Spectral gap of a quantum graph with eleven vertices and 16 wires

The wires are AB, AC, AJ, BC, BD, DF, DG, EF, EH, FH, GH, GI, IK of length 1; BE, CJ, IJ of length 3. The Hamiltonian is −d²/dx², with ψ continuous and outgoing slopes that add up to zero at each vertex, so λ₁ = 0. Bound the gap λ₂. How far does it fall when a wire is cut at its midpoint?

Bounds are rounded outwards (lower ones down, upper ones up). Percentages and ratios come from the printed bounds.

Cutting IK disconnects the graph, so rearrangement compares it only with an interval of the same length 22 (Nicaise): λ₂ ≥ π²/484 ≥ 0.0203.

From above, take ψ linear on each wire, with A = 9, B = 3, C = 9, D = −5, E = −10, F = −10, G = −7, H = −10, I = −3, J = 11, K = −4.

wire | ℓ | ∫ψ′² | ∫ψ | ∫ψ²
AB | 1 | 36 | 6 | 39
AC | 1 | 0 | 9 | 81
AJ | 1 | 4 | 10 | 301/3
BC | 1 | 36 | 6 | 39
BD | 1 | 64 | −1 | 19/3
BE | 3 | 169/3 | −21/2 | 79
CJ | 3 | 4/3 | 30 | 301
DF | 1 | 25 | −15/2 | 175/3
DG | 1 | 4 | −6 | 109/3
EF | 1 | 0 | −10 | 100
EH | 1 | 0 | −10 | 100
FH | 1 | 0 | −10 | 100
GH | 1 | 9 | −17/2 | 73
GI | 1 | 16 | −5 | 79/3
IJ | 3 | 196/3 | 12 | 97
IK | 1 | 1 | −7/2 | 37/3
all | 22 | 318 | 1 | 1249

With its mean removed, λ₂ ≤ 318/(1249 − 1²/22) = 2332/9159 ≤ 0.2547.

On all such functions, ∫ψ′² − 0.24∫ψ² has the diagonal (2.76, 2.853, 1.933, 2.76, 1.933, 2.76, 2.76, 2.76, 1.933, 1.107, 0.92) and the off-diagonals −1.04 for ℓ = 1 and −0.4533 for ℓ = 3. Of its pivots 2.76, 2.46, 0.708, 1.80, 1.66, 1.17, 1.60, −4.49, 1.81, 0.172, 0.258, one is negative, so these functions' gap exceeds 0.24. The rest of a general ψ vanishes at the vertices, adds its energy without a cross term, and costs at least π²/9. By Cauchy–Schwarz, 1/λ₂ ≤ 1/0.24 + 9/π², so λ₂ ≥ 0.1969. Dividing the wires into equal elements, the same two arguments give:

length | nodes | lower | upper | width/upper | time
1 | 17 | 0.2329 | 0.2386 | 2.4% | 2 ms
1/2 | 39 | 0.2337 | 0.2352 | 0.64% | 3 ms
1/4 | 83 | 0.23391 | 0.23427 | 0.15% | 7 ms
1/8 | 171 | 0.233964 | 0.234052 | 0.038% | 20 ms

On a wire of length ℓ, a solution of energy k² is fixed by its end values, which allows an exact count. The number of levels below k² is Σ⌊kℓ/π⌋ plus the number of negative Gaussian pivots of the vertex matrix with diagonal Σ cot kℓ and off-diagonals −1/sin kℓ.

Here every kℓ is below π, so only the pivots count.

k | pivots, A to K | count
0.48371 | 5.71, 5.02, 1.37, 3.62, 3.20, 2.10, 2.83, −15.6, 3.58, 0.051, 0.0015 | 1
0.48372 | 5.71, 5.02, 1.37, 3.62, 3.20, 2.10, 2.83, −15.6, 3.58, 0.051, −0.0015 | 2

The count alone gives 0.2339753 ≤ λ₂ ≤ 0.2339851, and its lower bound is 12 times the first one.

A cut only removes a constraint, so it cannot raise λ₂. The same count is repeated for each wire that lies on a loop.

cut | trial ψ at its vertices | new λ₂ ≥ | new λ₂ ≤ | change of midpoint
IJ | −3, 11 | 0.11783 | 0.11784 | −50%
BE | 3, −10 | 0.16114 | 0.16115 | −31%
BD | 3, −5 | 0.12320 | 0.12321 | −47%
AB | 9, 3 | 0.17991 | 0.17992 | −23%
BC | 3, 9 | 0.17285 | 0.17286 | −26%
DF | −5, −10 | 0.19199 | 0.19200 | −18%
GI | −7, −3 | 0.085555 | 0.085557 | −63%
GH | −7, −10 | 0.18743 | 0.18744 | −20%
AJ | 9, 11 | 0.18997 | 0.18998 | −19%
CJ | 9, 11 | 0.22856 | 0.22857 | −2.3%
DG | −5, −7 | 0.21880 | 0.21881 | −6.5%
AC | 9, 9 | 0.23372 | 0.23373 | −0.11%
EF | −10, −10 | 0.23322 | 0.23323 | −0.32%
EH | −10, −10 | 0.23389 | 0.23390 | −0.04%
FH | −10, −10 | 0.23366 | 0.23367 | −0.13%

Among these, the largest fall is 63%, for GI.